Bounds on H₇⁵⁺ (centred hexagon, R = 2 bohr) carried over from other molecules

Two electrons move in the continuum around fixed nuclei: H(2), H(3), H(4), H(5), H(6) and H(7) go round a regular hexagon, at a distance R from H(1) at its centre, where R = 2. In atomic units Ĥ = h₁ + h₂ + 1/r₁₂, with h = −∇²/2 − 1/r_H(1) − 1/r_H(2) − 1/r_H(3) − 1/r_H(4) − 1/r_H(5) − 1/r_H(6) − 1/r_H(7). Energies omit the nuclear repulsion, 12·1/2 + 6·1/3.464 + 3·1/4 ≈ 8.482. The point group is D6h, with H(1) at (0, 0, 0) and H(2) at (2.00, 0, 0) and the others placed by symmetry. How well do certified results for other charges and sizes bound the energy E of its lowest singlet and triplet, with no new integral?

Bounds are rounded outwards (lower ones down, upper ones up), with L/κ and its weighted sum rounded down and the cost of missing charge up. Percentages come from the printed numbers.

Let another molecule have the certified lower bound L, and fit on some of these centres when enlarged κ times. Scaling gives κT − ΣZ/r + 1/r₁₂ ≥ L/κ with its charges Z, where T is the kinetic energy. Averaging over equivalent placings shares those charges out. From a library of solved molecules of comparable charge and size, a linear program picks some, with weights w that use no more repulsion than Ĥ has (Σw ≤ 1), and leave a share t = 1 − Σwκ ≥ 0 of T. If charges totalling z are missing once w is rounded down, they and tT are bounded like a hydrogenic atom, which costs z²/t for singlets and 5z²/(8t) for triplets. Then E is at least Σ wL/κ less that cost. Each row names a molecule, its charges and the centres that it is put on, and κ is the first two centres' distance here over that in the molecule (rounded up if irrational). The linear program is run with molecules of up to two, six and then seven centres, and a run is left out if it closes under a tenth of the remaining gap to the direct upper bound below.

singlets of diatomics | L | κ | Z at H(1) | Z at H(2) | L/κ | w
Li₂⁴⁺ (3, 3) on H(1), H(2) | −10.670 | 2/3 = 2/3 | 3 | 0.5 | −16.005 | 0.333
Li₂⁴⁺ (3, 3) on H(2), H(3) | −10.670 | 2/3 = 2/3 | 0 | 1 | −16.005 | 0.236
Be₂⁶⁺ (4, 4) on H(2), H(4) | −18.805 | 3.464102/2.5 ≈ 1.38565 | 0 | 4/3 | −13.572 | 0.359
B₂⁸⁺ (5, 5) on H(2), H(4) | −29.508 | 3.464102/2 ≈ 1.73206 | 0 | 5/3 | −17.037 | 0.07
weighted sum |  | 59881553/60000000 | 0.999 | 5987/6000 | −15.1718 | 0.998

With z = 0.001 + 6·13/6000 and t = 118447/60000000, E ≥ −15.1718 − 0.0993 = −15.2711.

singlets of up to six centres | L | κ | Z at H(1) | Z at H(2) | L/κ | w
H₅³⁺ (1, 1, 1, 1, 1) on H(1), H(2), H(3), H(6), H(5) | −4.453 | 2/2 = 1 | 1 | 2/3 | −4.453 | 1/15
H₅³⁺ (1, 1, 1, 1, 1) on H(1), H(2), H(3), H(6), H(5) | −3.293 | 2/3 = 2/3 | 1 | 2/3 | −4.940 | 4/15
He₅⁸⁺ (2, 2, 2, 2, 2) on H(1), H(2), H(3), H(6), H(5) | −15.994 | 2/1.25 = 1.6 | 2 | 4/3 | −9.997 | 1/3
H₆⁴⁺ (1, 1, 1, 1, 1, 1) on H(2), H(3), H(4), H(5), H(6), H(7) | −3.535 | 2/3 = 2/3 | 0 | 1 | −5.303 | 1/3
weighted sum |  | 1 | 1 | 1 | −6.7142 | 1

No charge is missing, so E ≥ −6.7142. From above, the library's best singlet trial function for this shape, that of LiH₆⁷⁺ (3, 1, 1, 1, 1, 1, 1) on H(1), H(2), H(3), H(4), H(5), H(6), H(7), with κ = 4/3, has T ≤ 7.298, 1/r₁₂ ≤ 1.568 and Σ1/r ≥ 5.370 at H(1) and 1.340 at H(2)/H(3)/H(4)/H(5)/H(6)/H(7), so E ≤ 7.298/(4/3)² + (1.568 − 5.370 − 6·1.340)/(4/3) ≤ −4.776.

triplets of diatomics | L | κ | Z at H(1) | Z at H(2) | L/κ | w
Li₂⁴⁺ (3, 3) on H(1), H(2) | −10.670 | 2/3 = 2/3 | 3 | 0.5 | −16.005 | 0.333
Li₂⁴⁺ (3, 3) on H(2), H(3) | −10.670 | 2/3 = 2/3 | 0 | 1 | −16.005 | 0.236
Be₂⁶⁺ (4, 4) on H(2), H(4) | −18.805 | 3.464102/2.5 ≈ 1.38565 | 0 | 4/3 | −13.572 | 0.359
B₂⁸⁺ (5, 5) on H(2), H(4) | −29.508 | 3.464102/2 ≈ 1.73206 | 0 | 5/3 | −17.037 | 0.07
weighted sum |  | 59881553/60000000 | 0.999 | 5987/6000 | −15.1718 | 0.998

With z = 0.001 + 6·13/6000 and t = 118447/60000000, E ≥ −15.1718 − 0.0621 = −15.2339.

triplets of up to six centres | L | κ | Z at H(1) | Z at H(2) | L/κ | w
H₅³⁺ (1, 1, 1, 1, 1) on H(1), H(2), H(3), H(6), H(5) | −3.216 | 2/3 = 2/3 | 1 | 2/3 | −4.824 | 5/18
He₅⁸⁺ (2, 2, 2, 2, 2) on H(1), H(2), H(3), H(6), H(5) | −15.222 | 2/1.25 = 1.6 | 2 | 4/3 | −9.514 | 5/18
H₆⁴⁺ (1, 1, 1, 1, 1, 1) on H(2), H(3), H(4), H(5), H(6), H(7) | −3.473 | 2/3 = 2/3 | 0 | 1 | −5.210 | 7/18
LiHe₃⁷⁺ (3, 2, 2, 2) on H(1), H(2), H(4), H(6) | −16.625 | 2/1 = 2 | 3 | 1 | −8.313 | 1/18
weighted sum |  | 1 | 1 | 1 | −6.4708 | 1

No charge is missing, so E ≥ −6.4708. From above, the library's best triplet trial function for this shape, that of LiH₆⁷⁺ (3, 1, 1, 1, 1, 1, 1) on H(1), H(2), H(3), H(4), H(5), H(6), H(7), with κ = 4/3, has T ≤ 5.959, 1/r₁₂ ≤ 0.745 and Σ1/r ≥ 3.781 at H(1) and 1.371 at H(2)/H(3)/H(4)/H(5)/H(6)/H(7), so E ≤ 5.959/(4/3)² + (0.745 − 3.781 − 6·1.371)/(4/3) ≤ −5.094.

Solving this system directly shows the losses. In brackets is each bound's distance from the direct upper bound, relative to the ionization energy (the ion's ground energy, from a separate trial function, less this level's upper bound: −3.500 + 6.377 = 2.877 for ¹A₁g, −3.500 + 5.990 = 2.490 for ³E₁u):

spin | direct enclosure | direct, without electron repulsion | carried lower bounds | carried upper bound
singlet | [−6.377563, −6.377380] | −7.004 (22%) | −15.2711 (309%), −6.7142 (12%) | −4.776 (56%)
triplet | [−5.990633, −5.990206] | −6.407 (17%) | −15.2339 (371%), −6.4708 (19%) | −5.094 (36%)